A particle in a polyiamond of 25 triangles

·· ▲A ▼B ▲C ▼D ▲E ·· ··
·· ▼F ▲G ▼H ▲I ▼J ▲K ▼L
▼M ▲N ▼O ▲P ▼Q ▲R ▼S ▲T
·· ▼U ·· ▼V ·· ▼W ▲X ▼Y

These equilateral triangles of side 1 are joined along their common edges. Bound the lowest eigenvalue λ₁ of the continuum −∇² with hard walls. How fast do the bounds converge?

Bounds are rounded outwards (lower ones down, upper ones up), and the tabulated levels μ are rounded down. Gaps and errors come from the printed numbers.

The area is 25√3/4, so Faber–Krahn gives λ₁ ≥ 1.678. Along the three lattice directions, chord lengths ℓ are at most (4, 4, 4) in H; (4, 4, 3) in C, D, G, I, J, K, O, Q, R and S; (4, 3, 3) in E and P. Each chord costs at least π²/ℓ², |∇ψ|² is 2/3 of the three squared derivatives' sum, and no triangle, listed or not, has a smaller Σ1/ℓ² than the first, so λ₁ ≥ (2π²/3)(1/16 + 1/16 + 1/16) ≥ 1.233.

Crouzeix–Raviart functions are linear on each triangle and match only at edge midpoints. Their lowest level μ obeys μu = 16u − 4s, where s sums u over the other edges of an edge's two triangles. By Collatz–Wielandt, the largest s/u for any positive u on the 29 inner edges bounds μ from below:

edge | u | s | s/u ≤
AB | 14 | 17 + 32 = 49 | 3.500
AF | 17 | 14 + 45 = 59 | 3.471
BC | 32 | 14 + 34 + 65 = 113 | 3.532
CD | 34 | 32 + 65 + 23 = 120 | 3.530
CH | 65 | 32 + 34 + 75 + 89 = 230 | 3.539
DE | 23 | 34 + 47 = 81 | 3.522
EJ | 47 | 23 + 82 + 61 = 166 | 3.532
FG | 45 | 17 + 75 + 66 = 158 | 3.512
GH | 75 | 65 + 45 + 66 + 89 = 265 | 3.534
GO | 66 | 45 + 75 + 48 + 66 = 234 | 3.546
HI | 89 | 65 + 75 + 82 + 92 = 314 | 3.529
IJ | 82 | 47 + 89 + 92 + 61 = 289 | 3.525
IQ | 92 | 89 + 82 + 78 + 77 = 326 | 3.544
JK | 61 | 47 + 82 + 33 + 54 = 216 | 3.541
KL | 33 | 61 + 54 = 115 | 3.485
KS | 54 | 61 + 33 + 60 + 36 = 190 | 3.519
MN | 19 | 48 + 19 = 67 | 3.527
NO | 48 | 66 + 19 + 19 + 66 = 170 | 3.542
NU | 19 | 19 + 48 = 67 | 3.527
OP | 66 | 66 + 48 + 78 + 41 = 233 | 3.531
PQ | 78 | 92 + 66 + 41 + 77 = 276 | 3.539
PV | 41 | 66 + 78 = 144 | 3.513
QR | 77 | 92 + 78 + 60 + 43 = 273 | 3.546
RS | 60 | 54 + 77 + 43 + 36 = 210 | 3.500
RW | 43 | 77 + 60 + 15 = 152 | 3.535
ST | 36 | 54 + 60 + 13 = 127 | 3.528
TY | 13 | 36 + 8 = 44 | 3.385
WX | 15 | 43 + 8 = 51 | 3.400
XY | 8 | 13 + 15 = 28 | 3.500

So μ ≥ 16 − 4×39/11 = 20/11, from GO and QR. Liu's bound 1/λ₁ ≤ 1/μ + (0.1893h)² allows for what such functions miss on triangles of side h. With h = 1 it gives λ₁ ≥ 1.706. From above, take a continuous piecewise linear ψ with these values on the lattice with h = 1/2, where dots lie on the wall:

         ·   ·   ·   ·   ·
       ·   5   8   9   7   ·
     ·   5  12  16  16  10   ·   ·   ·
       ·   9  17  20  18  11   4   ·
 ·   ·   ·  11  17  19  16   9   ·
   ·   1   5  10  12  13  11   6   ·
     ·   1   ·   4   ·   6   6   3   ·
       ·   ·   ·   ·   ·   3   2   ·
         ·       ·       ·   ·   ·

With Σψ² = 4046 and Σψψ′ = 10321 over neighbouring pairs, λ₁ ≤ 32(12138 − 10321)/(12138 + 10321) ≤ 2.589. On finer meshes, the same two methods give:

h | edges | μ | lower | upper | gap/upper | time
1/2 | 133 | 2.15284 | 2.1121 | 2.5802 | 18% | 20 ms
1/4 | 566 | 2.2613 | 2.2499 | 2.4207 | 7.1% | 30 ms
1/8 | 2332 | 2.30423 | 2.30126 | 2.36658 | 2.8% | 70 ms
1/16 | 9464 | 2.32148 | 2.32072 | 2.34669 | 1.1% | 0.8 s (also bounding λ₂ to λ₅)

Given λ₂ ≥ 4.63 from the last mesh, Lehmann–Goerisch with 2461 quartic functions narrows this to 2.33358 ≤ λ₁ ≤ 2.33371.

Against λ₁ ≈ 2.33365, halving h divides the lower bound's error by 2.65, 2.59 and 2.51 in turn, and the upper bound's by 2.83, 2.64 and 2.53. The widest corners are 300°, where ψ grows as r^(3/5), so the factor should tend to 2^(6/5) = 2.30 rather than 4.